Weighted clusters for the spin-1/2 Heisenberg model on the frustrated bilayer honeycomb lattice, J = (1, 1, 1)

Spins 1/2 sit on the infinite frustrated bilayer honeycomb lattice. Its 2D cell has four sites (A1 to A4), and A4(−1,0) is A4 shifted by (−1,0) cells. Each cell's 14 bonds form three symmetry classes:
class 1, J₁ = 1: A1–A4, A1–A4(−1,0), A1–A4(0,−1), A2–A3, A2–A3(1,0), A2–A3(0,1) (in a layer, making separate nets)
class 2, J₂ = 1: A1–A3, A2–A4 (rungs, making dimers)
class 3, J₃ = 1: A1–A2, A1–A2(−1,0), A1–A2(0,−1), A3–A4, A3–A4(−1,0), A3–A4(0,−1) (diagonals between the layers, making separate nets)
H = Σ J Sᵢ·Sⱼ counts each bond once, with ħ = 1. Bound the ground-state energy per site, e.

Bounds are rounded outwards (lower ones down, upper ones up), and a tiny safety margin can shift even round values. Gaps and percentages come from the printed numbers.

Let c₁, c₂, c₃ be the means of ⟨S·S⟩ over each class. Then e = 1.5 c₁ + 0.5 c₂ + 1.5 c₃. Adding angular momenta shows 3c₁ + 3c₃ ≥ −2 on a six-arm star (A1, A2, A4, A2(−1,0), A2(0,−1), A4(−1,0), A4(0,−1)) and c₁ + c₂ + c₃ ≥ −3/4 on a triangle (A1, A2, A3). Multiplying by 1/3 and 0.5 and summing gives e ≥ −1.0417.

Any state bounds e from above. These repeat a unit along the given cell vectors, perhaps with commuting or disjoint gates on top, so that interval arithmetic can evaluate them on the infinite lattice.
optimized unit | repeated by | e ≤
four unentangled spins | (1,0) (0,1) | −0.625 + 10⁻⁶
four spins with 14 commuting gates exp(−iθSᶻSᶻ), one a bond, in local axes | (1,0) (0,1) | −0.7598
one 12-site cluster | (1,1) (1,−2) | −0.7286
one 12-site cluster joined by three 4-site gates | (1,1) (1,−2) | −0.7821

For Anderson's cluster bound, spread one cell's total couplings, 6 for c₁, 2 for c₂ and 6 for c₃, over the matching terms in a cluster, to make an operator W. Averaged over its symmetry copies, ⟨W⟩ = 4e in the ground state, so e ≥ λ/4 for its lowest eigenvalue λ. The weights can be tuned, and other terms added with weights that cancel over equivalent places, since neither changes that average. These are six of 45 clusters tried with tuned weights, each the best trade-off of bound and simplicity in its size range, except IV, picked as a weaker contrast:
I, A1 with four of its seven neighbours: A1, A3, A4, A4(−1,0), A4(0,−1)
II, A1 with six of its seven neighbours: A1, A4, A4(−1,0), A4(0,−1), A2, A2(−1,0), A2(0,−1)
III, a triangle with eight of its nine neighbours: A1, A2, A3, A2(−1,0), A2(0,−1), A4(−1,0), A4(0,−1), A3(1,0), A3(0,1), A1(1,0), A1(0,1)
IV, a class-3 bond with six of its ten neighbours and four further sites: A1, A2, A3, A4, A1(1,0), A1(0,1), A2(−1,0), A2(0,−1), A1(1,−1), A1(−1,1), A2(1,−1), A2(−1,1)
V, a triangle with eight of its nine neighbours and two further sites: A1, A2, A3, A2(−1,0), A2(0,−1), A4(−1,0), A4(0,−1), A3(1,0), A3(0,1), A1(1,0), A1(0,1), A3(1,−1), A3(−1,1)
VI, a triangle with its nine neighbours and four further sites: A1, A2, A3, A4, A2(−1,0), A2(0,−1), A4(−1,0), A4(0,−1), A3(1,0), A3(0,1), A1(1,0), A1(0,1), A3(−1,0), A3(0,−1), A1(−1,0), A1(0,−1)

The table has certified lower bounds on e, with the number of free weights in brackets. The gap is from a row's best bound to the best trial state's energy, relative to that energy's magnitude, 0.7821.
cluster | sites | bonds by class | equal weights | tuned weights | added pair terms | added four-site terms | gap | seconds
I | 5 | 3+1+3 | −1.1251 | none free | none free | none free | 44% | <0.1
II | 7 | 3+3+3 | −0.8751 | none free | −0.8751 (1) | −0.8751 (3) | 12% | <0.1
III | 11 | 7+5+7 | −0.9201 | −0.8751 (8) | −0.8751 (22) | not run | 12% | 0.3
IV | 12 | 6+2+12 | −1.0417 | −0.9664 (5) | −0.9348 (11) | −0.9272 (105) | 19% | 12
V | 13 | 9+5+9 | −0.9822 | −0.8718 (10) | −0.8572 (31) | not run | 9.6% | 7
VI | 16 | 14+8+14 | −0.8998 | −0.8525 (10) | −0.8336 (24) | not run | 6.6% | 30
On VI, tuned weights close 40% of the gap from −0.8998 and added pair terms 16%. The 11 sites of III beat the 12 of IV by 0.0521.

Number the sites of VI from 1 to 16. Each row's terms share its weight evenly.
for | terms | equal weight | mean in a ground state of that W | tuned weight
c₁ | 1–4, 2–3 | 6/7 | −0.268 | 1.7
c₁ | 1–7, 1–8, 3–5, 3–6 | 12/7 | −0.300 | 2.4
c₁ | 2–9, 2–10, 4–11, 4–12 | 12/7 | −0.348 | 1.4
c₁ | 5–13, 6–14, 7–15, 8–16 | 12/7 | −0.414 | 0.5
c₂ | 1–3 | 0.25 | 0.250 | 0.5
c₂ | 2–4 | 0.25 | 0.250 | 0.5
c₂ | 5–7, 6–8 | 0.5 | 0.250 | 0.7
c₂ | 9–11, 10–12 | 0.5 | 0.250 | 0.5
c₂ | 13–15, 14–16 | 0.5 | 0.250 | −0.2
c₃ | 1–2, 3–4 | 6/7 | −0.268 | 1.7
c₃ | 1–5, 1–6, 3–7, 3–8 | 12/7 | −0.300 | 2.4
c₃ | 2–11, 2–12, 4–9, 4–10 | 12/7 | −0.348 | 1.4
c₃ | 5–15, 6–16, 7–13, 8–14 | 12/7 | −0.414 | 0.5
Equal weights let c₃ be −0.414 on 5–15 but −0.268 on the equivalent 1–2. Tuning gives these two terms the weights 0.13 and 0.85, and both means become −0.326 in a mixture of the tuned W's lowest states. For total Sᶻ = 0, 1, 2, 3, 4, W's lowest levels are −3.4099, −3.4099, −3.4099, −3.1664, −2.8328, and no other sector goes below the least of them. With these rounded weights, interval Cholesky factorization proves W ≥ −3.4100, so e ≥ −0.8525.

That optimum still tells apart operators that the lattice makes equivalent. Added terms equalize the set below, the best of up to four tried, using five of the 14 further free weights.
added terms | mean beforehand | weight
S·S on 1–11, 1–12, 3–9, 3–10 | 0.228 | 0.141
S·S on 1–15, 1–16, 3–13, 3–14 | 0.205 | −3.197
S·S on 2–5, 2–6, 4–7, 4–8 | 0.230 | 0.593
S·S on 5–6, 7–8 | 0.237 | 1.098
S·S on 9–10, 11–12 | 0.250 | 0.786
S·S on 13–14, 15–16 | 0.237 | 0.579
The 13 earlier weights are now 1.987, 2.374, 1.615, 0.024, 0.83, 1.157, 0.013, 0, 0, 1.987, 2.374, 1.615, 0.024. With this rounding, W ≥ −3.3384, so e ≥ −0.8346, a gain of 0.0179. The table's −0.8336 comes from a separate certificate, with all 24 free weights tuned to seven decimals.

The best lower bound is the table's entry for VI with added pair terms, whose certificate isn't printed. So −0.8336 ≤ e ≤ −0.7821, which is 0.1571 to 0.2086 below the unentangled state's −0.625. Diagonalizing 20 sites with periods (2,−3) (1,1) gives an uncertified −0.8346, which the lower bound rules out for the infinite lattice.
uncertified mean | optimum of cluster VI | best trial state | difference × coefficient in e
c₁ | −0.3195 | −0.3024 | 0.0257
c₂ | 0.2500 | 0.2500 | 0.0000
c₃ | −0.3195 | −0.3024 | 0.0257
The last column adds up to 0.0514, which differs from cluster VI's gap of 0.0515 owing to rounding.

Retuning cluster V, without added terms, at other values of J₂ gives these bounds, beside its uncertified means:
J₂ | e ≥ | c₁ | c₂ | c₃
0.25 | −0.9656 | −0.33 | 0.25 | −0.33
0.5 | −0.9343 | −0.33 | 0.25 | −0.33
0.75 | −0.9031 | −0.33 | 0.25 | −0.33
1.25 | −0.8406 | −0.33 | 0.25 | −0.33
1.5 | −0.8093 | −0.33 | 0.25 | −0.33
2 | −0.7833 | −0.25 | −0.03 | −0.25
Used as a trial state at another J₂, the original ground state has energy e + (0.5 c₂)(J₂ − 1), which can't be below that row's bound. Since e ≤ −0.7821, J₂ = 2 gives c₂ ≥ (−0.7833 + 0.7821)/0.5 ≥ −0.003.